Frustrating spins 1 on a 9-site fragment of the simple cubic lattice

All 9 sites have spin s = 1. H = Σ J Sᵢ·Sⱼ over 11 bonds:
J = 3 on 1–3, 2–3, 3–5, 3–7, 4–6, 4–8
J = −1 on 5–6, 5–9, 7–8, 7–9
J = x on 3–4
As x rises from 0, bound the first point x* at which the ground state's total spin changes.

Bounds are rounded outwards (lower ones down, upper ones up), and the intercepts and slopes of the states' lines are rounded up. Percentages come from the printed bounds.

Write H = A + xB. For x ≤ 0, Lieb–Mattis applies to the sublattices {1,2,5…9} and {3,4}, of spins 7×1 = 7 and 2×1 = 2, so S = 5. Let E be the lowest energy with S = 5, and F that of the other 9 sectors. Certified diagonalization (0.5 s) gives, at x = 0:
S | multiplets | energy ≥ | slope ⟨B⟩ ≤
1 | 603 | −20.576 | −0.365
2 | 750 | −22.689 | −0.277
3 | 672 | −24.557 | −0.279
4 | 468 | −25.951 | 0.144
5 | 258 | −27.435 | 0.545
6 | 111 | −21.540 | −0.149
7 | 36 | −12.812 | −0.713
8 | 8 | −0.841 | 0.208
The 2 sectors left out have energy ≥ −19.127.

Split B into solvable pieces:
  S₃·S₄ ≥ −1×(1 + 1) = −2
So B ≥ −2. By Weyl, F ≥ −25.951 − 2x while E's state at x = 0 gives E ≤ −27.434 + 0.545x, so x* ≥ 1.483/2.545 ≥ 0.582.

E and F are concave, so they lie above their chords and below their states' lines ⟨A⟩ + x⟨B⟩. The spin holds while one of E's lines is under F's chords, and has changed once one of F's lines is under E's chords. A coarse scan first finds the spin changed at x = 5, so start there.
x = 5: E ≥ −27.983 with line −23.729 − 0.85x, and F ≥ −28.458 (S = 3) with line −22.815 − 1.128x.
  −27.434 + 0.545x minus F's chord is −1.483 at 0 and 3.749 at 5, so x* ≥ 5×1.483/5.232 ≥ 1.41.
  −22.815 − 1.128x minus E's chord is 4.62 at 0 and −0.472 at 5, so x* ≤ 5×4.62/5.092 ≤ 4.54.
x = 3: E ≥ −26.835 with line −26.074 − 0.253x, and F ≥ −26.723 (S = 4) with line −24.778 − 0.648x.
  [0, 3] is safe: at worst, at 3, −26.833 < −26.723.
  −26.074 − 0.253x minus F's chord is −0.11 at 3 and 1.119 at 5, so x* ≥ 3 + 2×0.11/1.229 ≥ 3.17.
  −22.815 − 1.128x minus E's chord is 0.636 at 3 and −0.472 at 5, so x* ≤ 3 + 2×0.636/1.108 ≤ 4.15.
x = 3.5: E ≥ −27.005 with line −25.517 − 0.424x, and F ≥ −27.075 (S = 4) with line −24.426 − 0.756x.
  −26.074 − 0.253x minus F's chord is −0.11 at 3 and 0.1155 at 3.5, so x* ≥ 3 + 0.5×0.11/0.2255 ≥ 3.243.
  −24.426 − 0.756x minus E's chord is 0.141 at 3 and −0.067 at 3.5, so x* ≤ 3 + 0.5×0.141/0.208 ≤ 3.339.
x = 3.3: E ≥ −26.927 with line −25.747 − 0.357x, and F ≥ −26.928 (S = 4) with line −24.569 − 0.714x.
  −25.747 − 0.357x minus F's chord is −0.095 at 3 and 0.0029 at 3.3, so x* ≥ 3 + 0.3×0.095/0.0979 ≥ 3.291.
  −24.569 − 0.714x minus E's chord is 0.0018 at 3.3 and −0.063 at 3.5, so x* ≤ 3.3 + 0.2×0.0018/0.0648 ≤ 3.306.
x = 3.295: E ≥ −26.9249 with line −25.7535 − 0.3554x, and F ≥ −26.9239 (S = 4) with line −24.5726 − 0.7135x.
  [3, 3.295] is safe: at worst, at 3.295, −26.9245 < −26.9239.
  −25.7535 − 0.3554x minus F's chord is −0.000643 at 3.295 and 0.00168 at 3.3, so x* ≥ 3.295 + 0.005×0.000643/0.002323 ≥ 3.2963.
  −24.5726 − 0.7135x minus E's chord is 0.0013175 at 3.295 and −0.00015 at 3.3, so x* ≤ 3.295 + 0.005×0.0013175/0.0014675 ≤ 3.2995.

So 3.2963 ≤ x* ≤ 3.2995. The width is 0.097% of the lower end, and Weyl's bound reached 18% of that end. To first order in x, S = 3 would cross at (−24.557 + 27.435)/(0.545 + 0.279) ≈ 3.49. Classical spins start to cant near 1.20. Further diagonalization finds a ground state with S = 4 at x = 3.31; S = 3 at x = 5 and 10.